Jaynes–Cummings–Hubbard model on the trellis lattice at filling 1

Each site of the infinite trellis lattice (the 3.3.3.4.4 tiling, of ladders joined by zigzag bonds) holds any number of photons a, and one two-level atom with lowering operator σ, so that n = a†a + σ†σ counts excitations. A site has 2 leg bonds, 1 rung bond and 2 zigzag bonds.
H = −Σ_leg K_ij − Σ_rung K_ij − 2 Σ_zigzag K_ij + Σ u_i, with K_ij = a_i†a_j + h.c. and u = −30σ†σ − 30(a†σ + σ†a).
Bound e, the lowest energy per site at mean density ⟨n⟩ = 1.

Bounds and percentage ranges are rounded outwards (lower ends down, upper ends up), and the tail's coefficients down. Gaps and other percentages come from the printed numbers.

Anderson's bound writes H as a sum of overlapping cluster Hamiltonians h, each at least its lowest level. A chemical potential handles the density: replacing u by v = u + 21n shifts e by 21. Each h conserves N = Σ n, so small N can be diagonalized (levels at or near the minimum are rounded down, to certified floors). For the tail of large N, h is bounded by a sum of one-site floors, since ±K_ij ≤ n_i + n_j, and a tangent to the lower polariton, −15 − √(225 + 900n), gives u ≥ −3125/76 − (180/19)n.
A leg bond has h = −K₁₂ + (1/7)(v₁ + v₂). On |σ, σ⟩, |a, σ⟩, |a, a⟩, |aσ, 0⟩, |a², 0⟩ (symmetrized) it is [−18/7, −(30/7)√2, 0, 0, 0; −(30/7)√2, 12/7, −(30/7)√2, −1, 0; 0, −(30/7)√2, 6, 0, −2; 0, −1, 0, 12/7, −(30/7)√2; 0, 0, −2, −(30/7)√2, 6]. For N = 0…6 the lowest levels are 0, −4.233, −8.0012, −7.882, −7.487, −6.907, −6.193. For whole n the floor is (86/133)n − 5.8741 ≥ 0.6n − 5.8741 on each end, so h ≥ 0.6N − 11.7482, which is at least −7.5482 from N = 7 on.
A rung bond has the same h as a leg bond.
A zigzag bond has 2 times the h of a leg bond.
So e ≥ −21 − 8.0012 + 1/2 × (−8.0012) − 16.0024 ≥ −49.005.

Trial states bound e from above. The best Gutzwiller product of one-site states that was found has n = 1. On-site energy −48.541 and hopping 0 give e ≤ −48.541. Products of clusters of 2 sites, holding 1/2 of the zigzag bonds, give −48.578. Those of 3 sites, holding 1/3 of the leg bonds and 2/3 of the zigzag bonds, give −48.601. Those of 4 sites, holding 1/2 of the leg bonds and 3/4 of the zigzag bonds, give −48.612. A pair gas starts from n = 1 everywhere, each site in its lowest state, with energy −48.541. Exciting a bond to the normalized first-order correction to its two sites costs Δ = 37.16, with matrix element τ = 0.8378, 0.8378 and 1.676 on leg, rung and zigzag bonds. Let ψ be the square root of a distribution that excites disjoint bonds with weight y² each, y = 0.022, 0.022 and 0.045. As ψ ≥ 0 and no off-diagonal element of H is positive, other hops can be dropped, and a bond that is excited with probability w adds at most w(Δ − 2τ/y). The monomer–dimer recursion gives w ≥ 0.0004789, 0.0004789 and 0.002007. With 1, 1/2 and 1 bonds per site that adds at most −0.102, so e ≤ −48.643.

In the table, a cluster's bonds first have equal weights within a class, each with its share of its ends. Then each u, n and bond gets its own weight. The chemical potential is optimized for every entry. Sectors up to the listed N (lower for a row's smaller clusters) are certified one by one, on symmetric states, which hold the lowest level by Perron–Frobenius. An asterisk means that the tail's floor is reached, so a higher N could do better. Gaps from the reweighted bounds to −48.643 are relative to T = 0.204, the size of the retained hopping energy in the pair gas.
clusters | sites | N ≤ | states in the largest sector | e ≥ (equal) | e ≥ (reweighted) | gap | seconds
bonds | 2, 2, 2 | 18 | 37 | −49.005 | −49.005 | 177% | 0.2
pairs of adjacent bonds of one class + rung bonds | 3, 3, 2 | 14 | 407 | −48.880 | −48.842* | 98% | 1
triangles + rung bonds | 3, 2 | 11 | 254 | −48.840 | −48.838 | 96% | 0.4
4-rings + zigzag bonds | 4, 2 | 14 | 1869 | −48.920 | −48.915 | 133% | 0.5
two triangles on one bond + rung bonds | 4, 2 | 14 | 3710 | −48.790 | −48.770* | 62% | 0.9

For the two triangles on one bond + rung bonds, leaving the weights of n, of u or of the bonds unoptimized gives −48.781, −48.788 or −48.776. With all weights free, also making equivalent sites agree on every P(n) up to n = 4 gives −48.768. Thus −48.768 ≤ e ≤ −48.643, and the Gutzwiller bound is too high by 50% to 112% of T.

With the hopping scaled by s, using reweighted two triangles on one bond + rung bonds:
s | e ≥ | Gutzwiller e ≤
1/4 | −48.554 | −48.541
1/2 | −48.594 | −48.541
3/4 | −48.664 (limited by the tail) | −48.541
5/4 | −48.916 | −48.541
3/2 | −49.110 | −48.541
2 | −49.667 | −48.547
As e is concave in s, the true hopping energy at s = 1 is at least (−49.11 + 48.643)/0.5 = −0.934 and at most (−48.643 + 48.554)/0.75 < −0.118.